The scattering length of the finite-range potential r(1 − r)² in the s wave, bounded by its Born series

In the continuum in three dimensions, H = −∇² + g v(r) (ħ = 1, mass ½), with v(r) = r(1 − r)² for r < 1 and v = 0 beyond. At zero energy and ℓ = 0 the radial function R approaches 1 − a/r. How tightly do N Born terms confine a at g = 250 and g = −22, and what changes with ℓ = 1?

Bounds are rounded outwards (lower ones down, upper ones up), as is the limit on the eigenvalues x, but coefficients in formulas go to the nearest. Percentages, except shares of μ, come from the printed numbers.

Expand R = Σ(−g)ⁿfₙ from the free solution f₀ = 1. Later orders are bounded and solve −fₙ₊₁″ − 2fₙ₊₁′/r = v fₙ with fₙ₊₁′(1) = −fₙ₊₁(1). Then a = m₀g − m₁g² + m₂g³ − …, with mₙ = fₙ₊₁(1).

v f₀ = r − 2r² + r³
f₁ = 1/30 − r³/12 + r⁴/10 − r⁵/30
m₀ = 1/60 ≈ 0.01666667
v f₁ = r/30 − r²/15 + r³/30 − r⁴/12 + 4r⁵/15 − 19r⁶/60 + r⁷/6 − r⁸/30
f₂ = 139/151200 − r³/360 + r⁴/300 − r⁵/900 + r⁶/504 − r⁷/210 + 19r⁸/4320 − r⁹/540 + r¹⁰/3300
m₁ = 181/415800 ≈ 0.0004353054
v f₂ = 139r/151200 − 139r²/75600 + 139r³/151200 − r⁴/360 + 2r⁵/225 − 19r⁶/1800 + 19r⁷/2520 − 31r⁸/3150 + 481r⁹/30240 − 233r¹⁰/15120 + 1997r¹¹/237600 − 73r¹²/29700 + r¹³/3300
f₃ = 16019/648648000 − 139r³/1814400 + 139r⁴/1512000 − 139r⁵/4536000 + r⁶/15120 − r⁷/6300 + 19r⁸/129600 − 19r⁹/226800 + 31r¹⁰/346500 − 481r¹¹/3991680 + 233r¹²/2358720 − 1997r¹³/43243200 + 73r¹⁴/6237000 − r¹⁵/792000
m₂ = 3769/324324000 ≈ 0.00001162109
m₃ ≈ 3.108979×10⁻⁷, m₄ ≈ 8.319343×10⁻⁹, m₅ ≈ 2.226238×10⁻¹⁰, m₆ ≈ 5.957383×10⁻¹²

These are moments of a positive measure μ on the eigenvalues x of the Birman–Schwinger kernel K = √v (−∇²)⁻¹ √v, and a = ∫ g dμ/(1 + gx). Here Tr K = 1/30 ≈ 0.033333, which exceeds each x, so 0 < x < 1/30. For g > −30, Jensen's inequality for dμ shows that (g/60)/(1 + 181g/6930) is below a for repulsion and above it for attraction. For x dμ it gives a ≤ g/60 − (181g²/415800)/(1 + 3769g/141180). For (1 − 30x)dμ, whose mean is (m₁ − 30m₂)/(m₀ − 30m₁) = 937/39000, it gives a ≥ (3250g/251559)/(1 + 937g/39000) + (18853g/5031180)/(1 + g/30). With m₀m₂ − m₁² ≈ 4.1941×10⁻⁹, m₀m₃ − m₁m₂ ≈ 1.2291×10⁻¹⁰ and m₁m₃ − m₂² ≈ 2.8570×10⁻¹³, the two-point Gauss rule sharpens the first formula to (g/60 + 0.0000531040g²)/(1 + 0.0293046g + 0.0000681205g²). Decimals are shown rounded, while these formulas, the Born sums and the bounds use unrounded ones. The tables use such rules for N moments, fixing nodes at the ends of the range as needed (Radau, Lobatto), and gaps are relative to a as found by direct integration.

At g = 250 the series diverges, its radius being below m₀/m₁ ≈ 38.29:
N | Born sum | lower | upper | gap
1 | 4.167 | 0.446 | 4.17 | 625%
2 | −23.04 | 0.553 | 1.252 | 117%
3 | 158.5 | 0.561 | 0.622 | 10%
4 | −1056 | 0.5948 | 0.617 | 3.7%
5 | 7068 | 0.5950 | 0.59633 | 0.22%
6 | −47280 | 0.596076 | 0.59630 | 0.038%
7 | 316300 | 0.5960779 | 0.5960883 | 0.0017%
Direct integration (uncertified) gives 0.5960872, so the upper bound has 94% of the slack at N = 4. The hard sphere's a ≤ 1 beats the upper bound up to N = 2.

At g = −22 the sector has no bound state, since 22 < 30:
N | Born sum | lower | upper | gap
1 | −0.3667 | −1.375 | −0.366 | 115%
2 | −0.5774 | −1.157 | −0.861 | 34%
3 | −0.7011 | −0.913 | −0.87720 | 4.1%
4 | −0.7739 | −0.8806 | −0.8781632 | 0.28%
5 | −0.8168 | −0.878196 | −0.87817182 | 0.0028%
Direct integration (uncertified) gives −0.87817200, so the four-term sum misses by 12% and the Gauss rule by 0.0010%.

With ℓ = 1, R approaches r − a/r², R/r = Σ(−g)ⁿfₙ, f₀ = 1 and −fₙ₊₁″ − 4fₙ₊₁′/r = v fₙ with fₙ₊₁′(1) = −3fₙ₊₁(1):
v f₀ = r − 2r² + r³
f₁ = 1/90 − r³/18 + r⁴/14 − r⁵/40
m₀ = 1/504 ≈ 0.001984127
v f₁ = r/90 − r²/45 + r³/90 − r⁴/18 + 23r⁵/126 − 563r⁶/2520 + 17r⁷/140 − r⁸/40
f₂ = 179/2116800 − r³/1620 + r⁴/1260 − r⁵/3600 + r⁶/972 − 23r⁷/8820 + 563r⁸/221760 − 17r⁹/15120 + r¹⁰/5200
m₁ = 107/9729720 ≈ 0.00001099723
m₂ ≈ 6.845520×10⁻⁸, m₃ ≈ 4.367624×10⁻¹⁰
Now Tr K = 1/90 ≈ 0.011111 and Tr K² = 29/635040 ≈ 0.000045666, so 0 < x < 1/147. For g > −147, 0.000586827g/(1 + 0.00254213g) + 0.00139730g/(1 + g/147) ≤ a ≤ g/504 − (107g²/9729720)/(1 + 0.00622477g). At g = 250 that is 0.2190 ≤ a ≤ 0.2272, around the integrated 0.22263, a gap of 3.7% instead of 10%. The Gauss rule (g/504 + 4.16888×10⁻⁶ g²)/(1 + 0.00764372g + 7.86470×10⁻⁶ g²) gives a ≥ 0.22236. Numerically, the largest x is 1/155.4 instead of 1/37.37, and its share of μ 82% instead of 97%.